Closed-walk bounds for the Kitaev model on a modulated square-octagon lattice, K = (3, 2, 1)

Spins 1/2, with their three Pauli matrices Γ, sit on an infinite square-octagon lattice with a periodic pattern of couplings. Its 2D cell has four sites (A1 to A4), and A3(1,0) is A3 shifted by (1,0) cells. Each cell's six bonds form three symmetry classes:
class 1, K₁ = 3: A1–A2, A3–A4 (making dimers)
class 2, K₂ = 2: A1–A4, A2–A3 (making dimers)
class 3, K₃ = 1: A1–A3(1,0), A2–A4(0,1) (making dimers)
A site uses a different Γ for each of its bonds in H = Σ K ΓᵢΓⱼ. Bound the ground-state energy per site, e, without assuming a flux sector.

Bounds are rounded outwards (lower ones down, upper ones up), and any percentage after “over” down. Gaps come from the printed bounds.

Kitaev's mapping turns H into free Majorana fermions with conserved bond signs uᵢⱼ = −uⱼᵢ = ±1. For the best signs, e = −⟨|ε|⟩/2, averaged over the eigenvalues ε of Mᵢⱼ = iKuᵢⱼ. Row sums show |ε| ≤ 6. The moments μₙ = ⟨εⁿ⟩ count closed walks, and odd loops cancel against their reverses. Let w₁, w₂ be the mean product of iu around these loops, from −1 (π flux) to 1:
w₁: A1–A2–A3–A4, one square a cell
w₂: A1–A2–A4(0,1)–A1(0,1)–A3(1,1)–A4(1,1)–A2(1,0)–A3(1,0), one octagon a cell
With ΣK² = 14 at A1,
  μ₂ = 14
  μ₄ = 294 + 72w₁
  μ₆ = 7076 + 3240w₁
  μ₈ = 184774 + 114768w₁ + 144w₂

Cauchy–Schwarz gives e ≥ −√μ₂/2 ≥ −1.8709. An even polynomial that touches t = |ε| from above at 3 and 4 uses more:
  8784 + 2245t² − 62t⁴ + t⁶ − 8232t = (t − 3)²(t − 4)²(61 + 14t + t²) ≥ 0.
Averaging gives 8232⟨|ε|⟩ ≤ 29062 − 1224w₁, which is at most 30286, at w₁ = −1. So e ≥ −15143/8232 > −1.8396.

For a trial sector, take u = 1 along each bond as listed, but −1 on A2–A4(0,1), repeated in every cell. Then w₁ = −1 and w₂ = −1, and this sector has μ₄ = 222 and μ₆ = 3836. Hölder's inequality gives e ≤ −√(μ₂³/μ₄)/2 ≤ −1.7578, and polynomials under |ε| of degree 8, 12, 16, 20 and 60 give −1.8349, −1.8377, −1.8379, −1.8379 and −1.8379. An uncertified band sum is −1.8380.

Any even polynomial above |ε| on [0, 6] bounds e from below once every loop is given its worst flux. A linear program picks one of each degree, and Sturm's theorem checks it. The last two columns describe the uncertified optimum, and like the gap they use the loop relations.
degree | loop types | e ≥ | with loop relations | relative gap to −1.8379 | touches at t | w₁, w₂
2 | 0 | −1.8709 | −1.8709 | 1.8% | 3.7 | –
4 | 1 | −1.8519 | −1.8519 | 0.76% | 3.6, 6.0 | −1
6 | 1 | −1.8385 | −1.8385 | 0.033% | 3.0, 4.4 | −1
8 | 2 | −1.8383 | −1.8383 | 0.022% | 3.0, 4.3, 6.0 | −1, −1
10 | 5 | −1.8381 | −1.8380 | 0.0054% | 2.9, 3.7, 3.8, 4.4 | −1, −1
12 | 8 | −1.8380 | −1.8380 | 0.0054% | 2.9, 3.7, 4.4, 6.0 | −1, −1
14 | 15 | −1.8380 | −1.8380 | 0.0054% | 2.8, 3.2, 3.3, 4.2, 4.5 | −1, −1
16 | 34 | −1.8380 | −1.8380 | 0.0054% | 2.7, 2.8, 3.2, 4.2, 4.5, 6.0 | −1, −1
18 | 74 | −1.8380 | −1.8380 | 0.0054% | 2.7, 3.0, 3.2, 3.6, 3.8, 4.2, 4.3, 4.5, 4.6 | −1, −1
20 | 163 | −1.8380 | −1.8380 | 0.0054% | 2.7, 3.0, 3.1, 3.6, 3.7, 4.2, 4.3, 4.5, 4.6 | −1, −1
The 15346 loop relations at degree 20 are among the linear inequalities that follow when two loops' signs fix that of a third.

The best lower bound is the table's entry for degree 10 with loop relations, from a separate polynomial that isn't printed. So −1.8380 ≤ e ≤ −1.8379. At degree 20 with the loop relations, w₁ ≥ −0.99 would force e ≥ −1.8367, so over 99% of those squares have π flux; and w₂ ≥ −0.41 would force e ≥ −1.8378, so over 70% of those octagons have π flux.